The monomer–dimer gas on a three-dimensional net with coordination 3, 4 and 5

The infinite net has sites A, B and C in each cell (r₁,r₂,r₃). The bonds are A–C, A–C(−1,0,0), A–C(0,−1,0), A–C(0,0,−1), B–B(0,0,1), B–C and their translates, where a bare letter means cell 0. Dimers cover bonds, no two sharing a site, with activity z = 1. Bound the pressure p = lim (ln Z)/N per site.

Bounds are rounded outwards (lower ones down, upper ones up). Gaps and percentages come from the printed numbers.

By Heilmann–Lieb the matching polynomial's roots are real, with squares x ≤ 4(5 − 1) = 16. So p is the mean of g(x) = ½ ln(1 + x), whose derivatives alternate in sign. By Godsil, ⟨xᵏ⟩ counts closed walks of length 2k on the tree of self-avoiding paths.

From A, the paths of 1, 2, … steps number 4, 16, 44, 160, 442, and the closed walks of 2, 4, … steps 4, 4² + 4×4 = 32, 4³ + 2×4×16 + 4×4² + 44 = 300, then 3036 and 32194.
From B, the paths of 1, 2, … steps number 3, 8, 24, 84, 260, and the closed walks of 2, 4, … steps 3, 3² + 2×2 + 4 = 17, 3³ + 2×3×8 + 2×2² + 4² + 24 = 123, then 1033 and 9595.
From C, the paths of 1, 2, … steps number 5, 14, 52, 144, 512, and the closed walks of 2, 4, … steps 5, 5² + 4×3 + 2 = 39, 5³ + 2×5×14 + 4×3² + 2² + 52 = 357, then 3555 and 37293.
With one ring of 5 bonds per cell, the mean first departs from that on the tree of all non-reversing paths at k = 5: 26364 − 10×1/3 = 79082/3.

For k = 0, 1, …, the moments mₖ = ⟨xᵏ⟩ begin 1, 4, 88/3, 260, 7624/3, 79082/3, 853384/3, 9470690/3. The means of (16 − x)xᵏ begin 12, 104/3, 628/3, 4856/3, 42902/3, 411928/3.

A Gauss, Radau or Lobatto rule replaces the spectrum by a few weighted nodes with the same moments up to order K, fixing none, one or both ends of x's range as nodes. The others are the roots of a polynomial that is orthogonal under the weight which vanishes at those ends. The rule integrates a Hermite interpolant of g, whose remainder has one sign, so rules with a node at 0 give lower bounds and the others upper bounds.
K = 1: Lobatto gives (3/4) g(0) + (1/4) g(16), so p ≥ 0.354.
   Gauss gives g(4), so p ≤ 0.805.
K = 2: Radau gives (5/11) g(0) + (6/11) g(22/3), so p ≥ 0.578.
   Radau gives (54/59) g(26/9) + (5/59) g(16) ≈ 0.622 + 0.120, so p ≤ 0.742.
K = 3: Lobatto gives (737/1884) g(0) + 0.5763 g(157/26) + (101/3108) g(16) ≈ 0 + 0.562 + 0.046, so p ≥ 0.608.
   Gauss, from the roots of 30x² − 321x + 404, gives 0.6734 g(1.457) + 0.3266 g(9.243) ≈ 0.303 + 0.380, so p ≤ 0.683.
K = 4: Radau, from the roots of 101x² − 1428x + 3907, gives 0.2963 g(0) + 0.49687 g(3.7090) + 0.2068 g(10.43) ≈ 0 + 0.3849 + 0.2519, so p ≥ 0.636.
   Radau, from the roots of 737x² − 6844x + 6915, gives 0.6073 g(1.154) + 0.3792 g(8.133) + 0.01345 g(16) ≈ 0.2330 + 0.4194 + 0.0191, so p ≤ 0.672.
K = 5: Lobatto, from the roots of 2766x² − 35306x + 84043, gives 0.2704 g(0) + 0.47223 g(3.1654) + 0.25196 g(9.5989) + 0.005415 g(16) ≈ 0 + 0.33689 + 0.29741 + 0.00767, so p ≥ 0.641.
   Gauss, from the roots of 6946x³ − 120138x² + 503357x − 295340, gives 0.4786 g(0.6985) + 0.3777 g(5.471) + 0.1437 g(11.13) ≈ 0.127 + 0.353 + 0.179, so p ≤ 0.659.
K = 6: Radau, from the roots of 147670x³ − 3049656x² + 17707703x − 25448522, gives 0.2232 g(0) + 0.3908 g(2.151) + 0.28109 g(6.9157) + 0.1049 g(11.59) ≈ 0 + 0.22426 + 0.29077 + 0.13285, so p ≥ 0.6478.
   Radau, from the roots of 2726930x³ − 43548888x² + 164032861x − 82019110, gives 0.4428 g(0.5886) + 0.376914 g(4.85396) + 0.17805 g(10.527) + 0.002216 g(16) ≈ 0.10248 + 0.33303 + 0.21764 + 0.00314, so p ≤ 0.6563.

Gaps are relative to the last row's midpoint, p ≈ 0.651, and some odd K are skipped.
K | p ≥ | p ≤ | gap/p
6 | 0.6478 | 0.6563 | 1.3%
7 | 0.6490 | 0.6534 | 0.68%
8 | 0.6505 | 0.6528 | 0.35%
10 | 0.65118 | 0.65180 | 0.095%
12 | 0.65136 | 0.65155 | 0.029%
14 | 0.651418 | 0.651470 | 0.0080%
15 | 0.651425 | 0.651453 | 0.0043%
These rules and 15 exact moments took 5 s. The Mayer series begins 2 − 22/3 + 130/3 − 953/3 ≈ −279.7, with growing terms. At K = 8, knowing only x ≤ 32 gives p ≤ 0.6531, and having no ceiling p ≤ 0.6534, which multiply the gap by 1.1 and 1.3.

The covered share of the sites is ρ = ⟨zx/(1 + zx)⟩. Its derivatives in x alternate too, and the rules without the top node are Padé approximants. These are the first few.
ρ ≤ 4z/(1 + 4z) = 0.8000
ρ ≥ 12z/(3 + 22z) = 0.4800
ρ ≤ (120z + 404z²)/(30 + 321z + 404z²) ≤ 0.6941
ρ ≥ (1212z + 8248z²)/(303 + 4284z + 11721z²) ≥ 0.5800
ρ ≤ (83352z + 830408z² + 886020z³)/(20838 + 360414z + 1510071z² + 886020z³) ≤ 0.6481
K = 15 gives 0.62299 ≤ ρ ≤ 0.62323. The Bethe approximation, which ignores rings, gives p ≈ 0.651482, and that lies 0.0045% of p above the upper bound.